Barta and Temple with polynomials for a Coulomb-plus-linear potential in a disc

(a) A particle in the unit disc, with ψ = 0 on the boundary, has H = −∇² + V with V = −1/r − 20r (ħ²/2m = 1). E₀ is its lowest energy with angular momentum ℓ = 1. Enclose E₀.
(b) As in (a), with V = −3/r − 20r.
(c) As in (a), with V = −6/r − 20r.

Bounds are rounded outwards (lower ones down, upper ones up), the second level without V is rounded down, and energy variances are rounded up. Gaps and percentages come from the rounded numbers as printed.

(a) Writing ψ = re^(iθ)f(r) makes f a radial function in 4 dimensions, with ∇²f = f″ + 3f′/r and weight r³.

If f > 0 inside, Barta's inequality gives E₀ ≥ inf U, where U = Hf/f.

For f = (1 − r)(1 + r/2) = 1 − r/2 − r²/2, Hf = 1/(2r) + 9/2 − 39r/2 + 10r² + 10r³, and
  r(1 − r)(2 + r)(U + 3/2) = 1 + 12r − 81r²/2 + 37r³/2 + 20r⁴ = r(r − 3/5)²(85/2 + 20r) + (33/10)(r − 1/2)² + 7/40 ≥ 0
so E₀ ≥ −3/2 = −1.5.

For f = (1 − r)(1 + r/2 − r²/2) = 1 − r/2 − r² + r³/2, Hf = 1/(2r) + 17/2 − 53r/2 + 19r²/2 + 20r³ − 10r⁴, and
  r(2 − r)(1 − r)(1 + r)(U + 1) = 1 + 19r − 54r² + 17r³ + 41r⁴ − 20r⁵ = r(r − 7/10)²[(1 − r)(7 + 20r) + 38] + (263/100)(r − 305/526)² + 487/4208 ≥ 0
so E₀ ≥ −1.

Without V the second level of this sector is j² > 49, with j the second zero of the Bessel function of order 1. As for hydrogen, −(1/20)∇² − 1/r ≥ −(1/3)²/(1/20) = −20/9, which leaves 19/20 of the kinetic energy. As
  V + 1/r + 20 = 20 − 20r = 20(1 − r) ≥ 0
H's second level is E₁ ≥ 931/20 − 20/9 − 20 > 24 = ρ. If E₁ ≥ ρ, then (H − E₀)(H − ρ) ≥ 0, so a state of mean energy η < ρ and variance σ² gives Temple's bounds η − σ²/(ρ − η) ≤ E₀ ≤ η.

For f = 1 − 2r² + r³, (H − 1)f = −1/r + 15 − 33r + r² + 39r³ − 20r⁴. Averaging over the normalized measure, ⟨rⁿ⟩ = 4/(n + 4). Then
  ‖f‖² = ⟨1 − 4r² + 2r³ + 4r⁴ − 4r⁵ + r⁶⟩ = 1 − 8/3 + 8/7 + 2 − 16/9 + 2/5 = 31/315
  (f, (H − 1)f) = ⟨−1/r + 15 − 31r − 30r² + 120r³ − 55r⁴ − 77r⁵ + 79r⁶ − 20r⁷⟩ = −4/3 + 15 − 124/5 − 20 + 480/7 − 55/2 − 308/9 + 158/5 − 80/11 = 299/6930
  ‖(H − 1)f‖² = ⟨1/r² − 30/r + 291 − 992r + 1041r² + 1144r³ − 3173r⁴ + 1398r⁵ + 1481r⁶ − 1560r⁷ + 400r⁸⟩ = 2 − 40 + 291 − 3968/5 + 694 + 4576/7 − 3173/2 + 1864/3 + 2962/5 − 6240/11 + 400/3 = 943/2310
so η = 1 + (299/6930)/(31/315) = 981/682 and σ² = (943/2310)/(31/315) − (299/682)² < 3.96. Thus E₀ ≥ 981/682 − 3.96/(24 − 981/682) > 1.262.

So 1.262 ≤ E₀ ≤ 1.439, a gap of 1.2% of the kinetic energy (14.9). Numerically (uncertified) E₀ ≈ 1.3876. On the same scale the lower bounds −1.500, −1.000 and 1.262 miss it by 19%, 16% and 0.84%, and the upper by 0.34%.

(b) For f = (1 − r)(1 − r/4) = 1 − 5r/4 + r²/4, Hf = 3/(4r) + 7/4 − 83r/4 + 25r² − 5r³, and
  r(4 − r)(1 − r)(U + 29/6) = 3 + 79r/3 − 643r²/6 + 629r³/6 − 20r⁴ = (r − 2/3)²[r(469/6 − 20r) + 473/108] + (169/108)(r − 32/39)² ≥ 0
so E₀ ≥ −29/6 > −4.834.

As for hydrogen, −(1/6)∇² − 3/r ≥ −1²/(1/6) = −6, which leaves 5/6 of the kinetic energy. As
  V + 3/r + 20 = 20 − 20r = 20(1 − r) ≥ 0
H's second level is E₁ ≥ 245/6 − 6 − 20 > 14 = ρ.

For f = 1 − 2r/3 − r² + 2r³/3, (H + 3)f = −1/r + 13 − 29r + 25r²/3 + 22r³ − 40r⁴/3. Averaging over the normalized measure, ⟨rⁿ⟩ = 4/(n + 4). Then
  ‖f‖² = ⟨1 − 4r/3 − 14r²/9 + 8r³/3 + r⁴/9 − 4r⁵/3 + 4r⁶/9⟩ = 1 − 16/15 − 28/27 + 32/21 + 1/18 − 16/27 + 8/45 = 23/378
  (f, (H + 3)f) = ⟨−1/r + 41/3 − 110r/3 + 14r² + 487r³/9 − 167r⁴/3 − 68r⁵/9 + 28r⁶ − 80r⁷/9⟩ = −4/3 + 41/3 − 88/3 + 28/3 + 1948/63 − 167/6 − 272/81 + 56/5 − 320/99 = 1889/62370
  ‖(H + 3)f‖² = ⟨1/r² − 26/r + 227 − 2312r/3 + 3041r²/3 + 346r³/3 − 13979r⁴/9 + 1140r⁵ + 2356r⁶/9 − 1760r⁷/3 + 1600r⁸/9⟩ = 2 − 104/3 + 227 − 9248/15 + 6082/9 + 1384/21 − 13979/18 + 1520/3 + 4712/45 − 640/3 + 1600/27 = 331/1890
so η = −3 + (1889/62370)/(23/378) = −9496/3795 and σ² = (331/1890)/(23/378) − (1889/3795)² < 2.64. Thus E₀ ≥ −9496/3795 − 2.64/(14 + 9496/3795) > −2.663.

So −2.663 ≤ E₀ ≤ −2.502, a gap of 1.1% of the kinetic energy (14.7). Numerically (uncertified) E₀ ≈ −2.5773. On the same scale the lower bounds −4.834 and −2.663 miss it by 15% and 0.58%, and the upper by 0.51%.

(c) For f = (1 − r)(1 − r + r²/2) = 1 − 2r + 3r²/2 − r³/2, Hf = −43r/2 + 43r² − 30r³ + 10r⁴, and
  (1 − r)(2 − 2r + r²)(U + 35/3) = 70/3 − 269r/3 + 121r² − 215r³/3 + 20r⁴ = (r − 2/3)²[20(r − 9/8)² + 213/8] + (25/144)(r − 6/5)² ≥ 0
so E₀ ≥ −35/3 > −11.667.

As for hydrogen, −(1/3)∇² − 6/r ≥ −2²/(1/3) = −12, which leaves 2/3 of the kinetic energy. As
  V + 6/r + 20 = 20 − 20r = 20(1 − r) ≥ 0
H's second level is E₁ ≥ 98/3 − 12 − 20 > 0 = ρ.

For f = 1 − 3r/2 + r²/2, (H + 9)f = −3/(2r) + 14 − 73r/2 + 69r²/2 − 10r³. Averaging over the normalized measure, ⟨rⁿ⟩ = 4/(n + 4). Then
  ‖f‖² = ⟨1 − 3r + 13r²/4 − 3r³/2 + r⁴/4⟩ = 1 − 12/5 + 13/6 − 6/7 + 1/8 = 29/840
  (f, (H + 9)f) = ⟨−3/(2r) + 65/4 − 233r/4 + 385r²/4 − 80r³ + 129r⁴/4 − 5r⁵⟩ = −2 + 65/4 − 233/5 + 385/6 − 320/7 + 129/8 − 20/9 = 13/2520
  ‖(H + 9)f‖² = ⟨9/(4r²) − 42/r + 611/2 − 2251r/2 + 9313r²/4 − 5597r³/2 + 7681r⁴/4 − 690r⁵ + 100r⁶⟩ = 9/2 − 56 + 611/2 − 4502/5 + 9313/6 − 11194/7 + 7681/8 − 920/3 + 40 = 23/280
so η = −9 + (13/2520)/(29/840) = −770/87 and σ² = (23/280)/(29/840) − (13/87)² < 2.36. Thus E₀ ≥ −770/87 − 2.36/(770/87) > −9.118.

So −9.118 ≤ E₀ ≤ −8.850, a gap of 1.8% of the kinetic energy (14.9). Numerically (uncertified) E₀ ≈ −8.8662. On the same scale the lower bounds −11.667 and −9.118 miss it by 19% and 1.7%, and the upper by 0.11%.